Beyond T2 with three-electron density matrices: isocyanogen (CNCN) with C2–N2 at 1.4 Å, (8e, 8o)

The model geometry is linear, with these bond lengths in Å: C1–N1 1.16; C1–N2 1.31; C2–N2 1.19. From there C2–N2 is set to 1.4 Å, the pieces moving rigidly. H is the Coulomb Hamiltonian of 8 electrons in the 8 natural orbitals of a ¹A₁ CASSCF/cc-pVDZ solution, with 9 inner orbitals (7 a₁, 1 b₁, 1 b₂) kept full. This finite model is defined by its integrals in double precision, and its lower bounds say nothing about the continuum.

Orbitals (C2v labels; main atomic weights):
1 (a₁): σ(C1–N2); N2 2s 34%, C1 2p 29%, N2 2p 22%
2 (a₁): σ(C2–N2); C2 2p 41%, N2 2p 33%
3 (b₁), 4 (b₂): π(C2–N2); N2 2p 67%, C2 2p 28%
5 (b₁), 6 (b₂): π*(C2–N2); C2 2p 64%, N2 2p 28%
7 (a₁): σ*(C2–N2); C2 2p 45%, N2 2s 29%
8 (a₁): σ*(C1–N2); C1 2s 33%, N2 2p 32%, C1 2p 19%

The determinant Φ with occupations |22220000⟩ lies at −184.4902 hartree. E is H's lowest singlet eigenvalue, in millihartree (mEh) from there, and −E will be called the correlation energy. How much of the gap that the two-electron conditions leave do the four three-electron conditions close, and which of them matter?

Energy bounds are rounded outwards (lower ones down, upper ones up). The gaps and percentages that follow come from the printed numbers, except the last sentence's shares, which are rounded to add up to 100%.

⟨H⟩ is linear in the one- and two-electron density matrices (the moments), so its minimum under conditions that every state obeys is a lower bound, here certified in interval arithmetic. The minimizing moments are called the optimum. With annihilators a, occupations n = a†a and their total N, ⟨B†B⟩ ≥ 0 for any linear combination B of monomials aa (D), a†a† (Q) or a†a (G). For aaa (T1) or a†aa (T2), the three-electron terms cancel in ⟨B†B + BB†⟩ ≥ 0. The moments are spin-invariant, and obey the sum rules ⟨X(N − 8)⟩ = ⟨XS_z⟩ = 0 for X = 1 or a†a.

Full CI (492 ¹A₁ functions) gives a state Ψ with the leading weights |22220000⟩ 0.915, |22111100⟩ 0.018, |22022000⟩ 0.015, |22200200⟩ 0.015, |21121010⟩ 0.0083, |21210110⟩ 0.0083. Ψ proves E ≤ −158.0571 and is numerically exact, so a lower bound's gap to that is its own slack. With two-electron moments alone:
conditions | E ≥ | gap | gap over −E | seconds
DQG | −173.76 | 15.7029 | 9.9% | 0.4
DQG+T1 | −164.86 | 6.8029 | 4.3% | 0.7
DQG+T1+T2 | −159.200 | 1.1429 | 0.72% | 3.5

T1 and T2 each ask only that a sum of two squares be positive. With three-electron moments as further unknowns, each square can be held positive alone: ⟨B†B⟩ ≥ 0 for B of type aaa (D3) and a†a†a† (Q3), which add up to T1, and a†aa (E3) and a†a†a (F3), which add up to T2. The sum rules, now also with X = a†a†aa, tie the 56 electron triples to the 28 pairs. The unknowns grow from 352 to 4,488, and the new conditions are matrices of these sizes, by spatial symmetry.
operators | a₁ | a₂ | b₁ | b₂
D3, Q3, spin 1/2 | 52 | 32 | 42 | 42
D3, Q3, spin 3/2 | 12 | 16 | 14 | 14
E3, F3, spin 1/2 | 160 | 96 | 128 | 128
E3, F3, spin 3/2 | 64 | 48 | 56 | 56

Each line below adds some of them to DQG+T1+T2. An eigenvalue is the least value of a condition's mean square over B with coefficients of norm 1, and the last column has those below −10⁻⁵ of the conditions left out, at the optimum found. That optimum is uncertified. Its three-electron moments do not enter ⟨H⟩ and need not be unique, so one violated inequality can sometimes be mended at no cost, even where the whole condition cannot.
added | E ≥ | gap over −E | share of the DQG+T1+T2 gap closed | seconds | eigenvalues
D3 and Q3 | −159.200 | 0.72% | 0% | 122 | E3 −0.0090, F3 −0.0093
E3 | −158.286 | 0.14% | 80% | 98 | D3 −0.00002, Q3 −0.00055, F3 −0.00093
F3 | −158.272 | 0.14% | 81% | 102 | D3 −0.00045, Q3 −0.00001, E3 −0.00061
E3 and F3 | −158.1387 | 0.052% | 93% | 102 | –
all four | −158.1380 | 0.051% | 93% | 114 | –

With D3 and Q3, the optimum violates F3, for example on orbitals 1 [σ(C1–N2)], 3, 4 [π(C2–N2)], 5, 6 [π*(C2–N2)] and 8 [σ*(C1–N2)]. Take B₁ = a†₃↑a†₈↑a₆↓, B₂ = a†₁↑a†₅↑a₆↓ and B₃ = a†₁↑a†₄↑a₅↓.
rounded mean of | Ψ | optimum
B₁†B₁ = (1−n₃↑)n₆↓(1−n₈↑) = n₆↓ − n₃↑n₆↓ − n₆↓n₈↑ + n₃↑n₆↓n₈↑ | 0.00810 | 0.00821
B₂†B₂ = (1−n₁↑)(1−n₅↑)n₆↓ | 0.00106 | 0.00089
B₃†B₃ = (1−n₁↑)(1−n₄↑)n₅↓ | 0.00014 | 0.00012
B₁†B₂ = n₆↓a†₁↑a†₅↑a₈↑a₃↑ | −0.00233 | −0.00220
B₁†B₃ = a†₆↓a₈↑a₃↑a†₁↑a†₄↑a₅↓ = −a†₁↑a†₄↑a†₆↓a₈↑a₅↓a₃↑ | 0.00000 | −0.00001
B₂†B₃ = −(1−n₁↑)a†₄↑a†₆↓a₅↓a₅↑ | −0.00002 | −0.00035
For B = B₁ + 3B₂ + 4B₃, the last column gives ⟨B†B⟩ = 0.00821 + 9×0.00089 + 16×0.00012 − 6×0.00220 − 8×0.00001 − 24×0.00035 = −0.00354, against 0.00542 in Ψ. T2 lets this pass, because the optimum's ⟨BB†⟩ is about 15, which makes up for it. Imposing this 3×3 block alone gains next to nothing.

With F3, the optimum violates E3, for example on orbitals 2 [σ(C2–N2)], 3 [π(C2–N2)], 5 [π*(C2–N2)], 7 [σ*(C2–N2)] and 8 [σ*(C1–N2)]. Take B₁ = a†₈↓a₇↑a₅↑, B₂ = a†₃↓a₈↑a₂↑, B₃ = a†₈↓a₈↑a₅↑ and B₄ = a†₅↓a₈↑a₇↑.
rounded mean of | Ψ | optimum
B₁†B₁ = n₅↑n₇↑(1−n₈↓) = n₅↑n₇↑ − n₅↑n₇↑n₈↓ | 0.001757 | 0.001796
B₂†B₂ = n₂↑(1−n₃↓)n₈↑ | 0.000920 | 0.000916
B₃†B₃ = n₅↑n₈↑(1−n₈↓) | 0.000325 | 0.000319
B₄†B₄ = (1−n₅↓)n₇↑n₈↑ | 0.000281 | 0.000288
B₁†B₂ = a†₅↑a†₇↑a₈↓a†₃↓a₈↑a₂↑ = −a†₃↓a†₅↑a†₇↑a₈↓a₈↑a₂↑ | −0.000185 | −0.000207
B₁†B₃ = n₅↑(1−n₈↓)a†₇↑a₈↑ | −0.000389 | −0.000441
B₁†B₄ = n₇↑a†₅↑a†₅↓a₈↓a₈↑ | 0.000024 | 0.000254
B₂†B₃ = n₈↑a†₂↑a†₈↓a₅↑a₃↓ | 0.000050 | 0.000054
B₂†B₄ = n₈↑a†₂↑a†₅↓a₇↑a₃↓ | 0.000452 | 0.000442
B₃†B₄ = −n₈↑a†₅↑a†₅↓a₈↓a₇↑ | −0.000003 | 0.000046
For B = B₁ + 2B₂ + 2B₃ − 4B₄, the last column gives ⟨B†B⟩ = 0.001796 + 4×0.000916 + 4×0.000319 + 16×0.000288 − 4×0.000207 − 4×0.000441 − 8×0.000254 + 8×0.000054 − 16×0.000442 − 16×0.000046 = −0.000656, against 0.001961 in Ψ. T2 lets this pass, because the optimum's ⟨BB†⟩ is about 0.31, which makes up for it. Imposing this 4×4 block alone gains next to nothing.

The optima can be compared with Ψ. In this selection, n with no arrow counts both spins, and S is an orbital's spin.
rounded mean of | Ψ | all four | DQG+T1+T2 | DQG
n₁ | 1.985 | 1.985 | 1.985 | 1.980
n₂ | 1.970 | 1.970 | 1.969 | 1.965
n₃, n₄ | 1.934 | 1.934 | 1.932 | 1.924
n₅, n₆ | 0.066 | 0.066 | 0.068 | 0.075
n₇ | 0.032 | 0.032 | 0.033 | 0.036
n₈ | 0.014 | 0.014 | 0.015 | 0.019
a†₅↑a†₅↓a₃↓a₃↑ | −0.123 | −0.124 | −0.125 | −0.126
a†₇↑a†₇↓a₂↓a₂↑ | −0.061 | −0.062 | −0.062 | −0.061
a†₈↑a†₈↓a₁↓a₁↑ | −0.054 | −0.054 | −0.054 | −0.068
S₃·S₅ | −0.017 | −0.017 | −0.017 | −0.018
S₂·S₇ | −0.011 | −0.011 | −0.010 | −0.011

So −158.1380 ≤ E ≤ −158.0571. The three-electron conditions divide the gap by about 1.1429/0.0809 = 14, for 33 times the run time. What is left is the sum of the certificate's squares in Ψ. In the one found, before rounding, F3 holds 53%, E3 holds 44% and the others 3%.